Moment hierarchy for the spin-1 Heisenberg model on the triangle-decorated quartz net, J = (1, 1)

Spins 1 sit on the infinite quartz net with an extra site joined to both ends of every bond. Its 3D cell has nine sites (A1 to A3, B1 to B6), and A2(0,−1,0) is A2 shifted by (0,−1,0) cells. Each cell's 18 bonds form two symmetry classes:
class 1, J₁ = 1: A1–A2, A1–A2(0,−1,0), A1–A3, A1–A3(−1,−1,0), A2–A3(0,0,1), A2–A3(−1,0,1) (original bonds, making a connected net)
class 2, J₂ = 1: A1–B1, A1–B2, A1–B3, A1–B4, A2–B2, A2–B4(0,1,0), A2–B5, A2–B6, A3–B1(1,1,0), A3–B3, A3–B5(0,0,−1), A3–B6(1,0,−1) (making a connected net)
H = Σ J Sᵢ·Sⱼ counts each bond once, with ħ = 1. Bound the ground-state energy per site, e.

Bounds and proved ranges are rounded outwards (lower ends down, upper ends up), and a tiny safety margin can shift even round values. Gaps and percentages come from the printed numbers.

Let c₁, c₂ be the means of ⟨S·S⟩ over each class. Then e = (2/3)c₁ + (4/3)c₂. Squares give a first bound. Their four-spin terms cancel by S×S = iS, and an unbonded pair is given its extreme S·S.
Let S be A1's spin, and L₁ the sum over A2, A2(0,−1,0), A3, A3(−1,−1,0) and L₂ the sum over B1, B2, B3, B4. For U = −8S − L₁ − L₂ + iS×(L₁ + L₂) and V = 8 + S·(L₁ + L₂),
  0 ≤ U†·U + V² = 192 + 45S·L₁ + 45S·L₂ + 3L₁² + 6L₁·L₂ + 3L₂².
On average S·L₁ = 4c₁, S·L₂ = 4c₂, L₁² ≤ 20, L₁·L₂ ≤ 12 + 4c₂ and L₂² ≤ 20, so 180c₁ + 204c₂ ≥ −384.
Let S be B1's spin, and L₂ the sum over A1, A3(−1,−1,0). For U = −2S − L₂ + iS×L₂ and V = 2 + S·L₂,
  0 ≤ U†·U + V² = 12 + 9S·L₂ + 3L₂².
On average S·L₂ = 2c₂ and L₂² = 4 + 2c₁, so 6c₁ + 18c₂ ≥ −24.
Multiplying by 0.001984 and 0.05159 and adding gives e ≥ −2.00002 + R, with the remainder R = 0.000007 c₁ − 0.00003 c₂ (rounded away from zero). Since c₁ ≥ −2 and c₂ ≤ 1, R ≥ −0.00005. So e ≥ −2.0001.

Any state bounds e from above. These repeat a unit along the given cell vectors, perhaps with commuting or disjoint gates on top, so that interval arithmetic can evaluate them on the infinite lattice.
optimized unit | repeated by | e ≤
nine unentangled spins | (1,0,0) (0,1,0) (0,0,1) | −1 + 10⁻⁶
nine spins with 18 commuting gates exp(−iθSᶻSᶻ), one a bond, in local axes | (1,0,0) (0,1,0) (0,0,1) | −1.1879
one 10-site and one 8-site cluster | (1,0,0) (0,1,0) (0,0,2) | −1.1662
one 10-site and one 8-site cluster joined by five 3-site gates | (1,0,0) (0,1,0) (0,0,2) | −1.2415

The matrix ⟨P†Q⟩ over any list of operators is positive semidefinite in every state. A ground state averaged over symmetries keeps its energy, so entries can be equated under translations and 12 point operations, and many vanish or coincide by spin symmetries and time reversal. Optimizing over the remaining entries, or moments, is a semidefinite program, whose dual certificate is verified in interval arithmetic. Lists are centred on A1 and B1, with 1 included, and reach is the sum of an operator's sites' distances from the centre, in bonds. For example, with A1, A2, B1 as sites 0 to 2, the matrix's real part, summed over components, includes
P \ Q | S₀ | S₁ | S₂ | iS₀×S₁ | iS₀×S₂
S₀ | 2 | c₁ | c₂ | −c₁ | −c₂
S₁ | c₁ | 2 | ⟨S₁·S₂⟩ | c₁ | 0
S₂ | c₂ | ⟨S₁·S₂⟩ | 2 | 0 | c₂
iS₀×S₁ | −c₁ | c₁ | 0 | 4 − c₁ − ⟨(S₀·S₁)²⟩ | 2⟨S₁·S₂⟩ − Re⟨(S₀·S₁)(S₀·S₂)⟩
iS₀×S₂ | −c₂ | 0 | c₂ | 2⟨S₁·S₂⟩ − Re⟨(S₀·S₁)(S₀·S₂)⟩ | 4 − c₂ − ⟨(S₀·S₂)²⟩

rung | operators added (how many at each centre) | moments | e ≥ | relative gap to −1.2415 | uncertified c₁, c₂ | seconds
1 | Sᵢ to reach 1 (9+3) | 11 | −2.0001 | 61% | −1.00, −1.00 | <0.1
2 | Sᵢ to reach 2 (33+15) | 82 | −2.0001 | 61% | −1.00, −1.00 | <0.1
3 | Sᵢ·Sⱼ on bonds to reach 3 (36+15) | 206 | −2.0001 | 61% | −1.00, −1.00 | <0.1
4 | Sᵢ×Sⱼ on bonds to reach 2 (12+3) | 224 | −1.4732 | 19% | −0.39, −0.91 | 0.2
5 | rank-2 SᵢSⱼ on bonds to reach 2 (12+3) | 224 | −1.4732 | 19% | −0.39, −0.91 | 0.2
6 | products of spins two steps apart to reach 2 (144+36) | 1088 | −1.4016 | 13% | −0.39, −0.86 | 2
7 | three-spin products to reach 2 (112+4) | 1338 | −1.3790 | 11% | −0.40, −0.84 | 3
8 | Sᵢ·Sⱼ on bonds to reach 5 (120+57); Sᵢ×Sⱼ on bonds to reach 3 (36+15); rank-2 SᵢSⱼ on bonds to reach 3 (36+15); products of spins two steps apart to reach 3 (216+72) | 4372 | −1.3666 | 10% | −0.36, −0.84 | 43
Rank 2 is the symmetric traceless part of the tensor product, and pairs two steps apart get all three products. Three-spin products live on connected triples, as Sᵢ(Sⱼ·Sₖ) and Sᵢ·(Sⱼ×Sₖ). Here and below, a list inherits the bound of any list that it contains, where that is higher than its own solve gave.

Starting from rung 7's −1.3790, each group of operators is either dropped or extended by one shell, and the extensions' gains were used to choose rung 8:
operators | e ≥ if dropped | next reach (how many) | moments | e ≥ if extended
Sᵢ | −1.4251 | 3 (99+51) | 2754 | −1.3783
Sᵢ·Sⱼ on bonds | −1.3936 | 4 (48+21) | 1519 | −1.3775
Sᵢ×Sⱼ on bonds | −1.5087 | 3 (36+15) | 1856 | −1.3769
rank-2 SᵢSⱼ on bonds | −1.3790 | 3 (36+15) | 1856 | −1.3790
products of spins two steps apart | −1.4124 | 3 (216+72) | 2229 | −1.3714
three-spin products | −1.4016 | 3 (208+52) | 3131 | −1.3752
Dropping Sᵢ×Sⱼ on bonds costs most, 0.1297 or 94% of that rung's gap. Of the extensions that were run, that of products of spins two steps apart gains most, 0.0076 or 5.5% of that rung's gap.

Rung 8 raises the −2.0001 worked out above to −1.3666, with a separate certificate that isn't printed. So −1.3666 ≤ e ≤ −1.2415, which is 0.2415 to 0.3666 below the unentangled state's −1. Minimizing and maximizing a mean under rung 7 and e ≤ −1.2415 bounds it too.
symmetry-averaged mean | rung 8, uncertified | best trial state | proved range
c₁ | −0.363 | −0.104 | −1.021 to 0.498
c₂ | −0.843 | −0.879 | −1.180 to −0.420
S·S on A1–B5 (2 steps) | 0.230 | not run | ≥ −0.837
S·S on A1–A2(0,0,−1) (2 steps) | 0.065 | not run | −1.109 to 0.990
S·S on A1–A2(1,0,0) (3 steps) | 0.009 | not run | ≥ −1.812
S·S on A1–B6(1,0,0) (3 steps) | −0.066 | not run | ≥ −1.733
S·S on A1–A1(1,0,0) (4 steps) | 0.210 | not run | not run

At other values of J₂, rung 7 and a state with commuting gates, its repeating unit and angles chosen afresh for each row, give these bounds, beside the rung's uncertified means:
J₂ | e ≥ | e ≤ | relative gap | c₁ | c₂ | S·S on A1–B5
0.25 | −0.8449 | −0.7778 | 8.6% | −1.14 | −0.26 | 0.23
0.5 | −0.9611 | −0.8522 | 13% | −1.01 | −0.43 | 0.27
0.75 | −1.1352 | −0.9860 | 15% | −0.77 | −0.62 | 0.31
1.25 | −1.6885 | −1.4801 | 14% | 0.002 | −1.01 | −0.12
1.5 | −2.0457 | −1.8488 | 11% | 0.27 | −1.11 | −0.36
2 | −2.8146 | −2.6237 | 7.3% | 0.49 | −1.18 | −0.52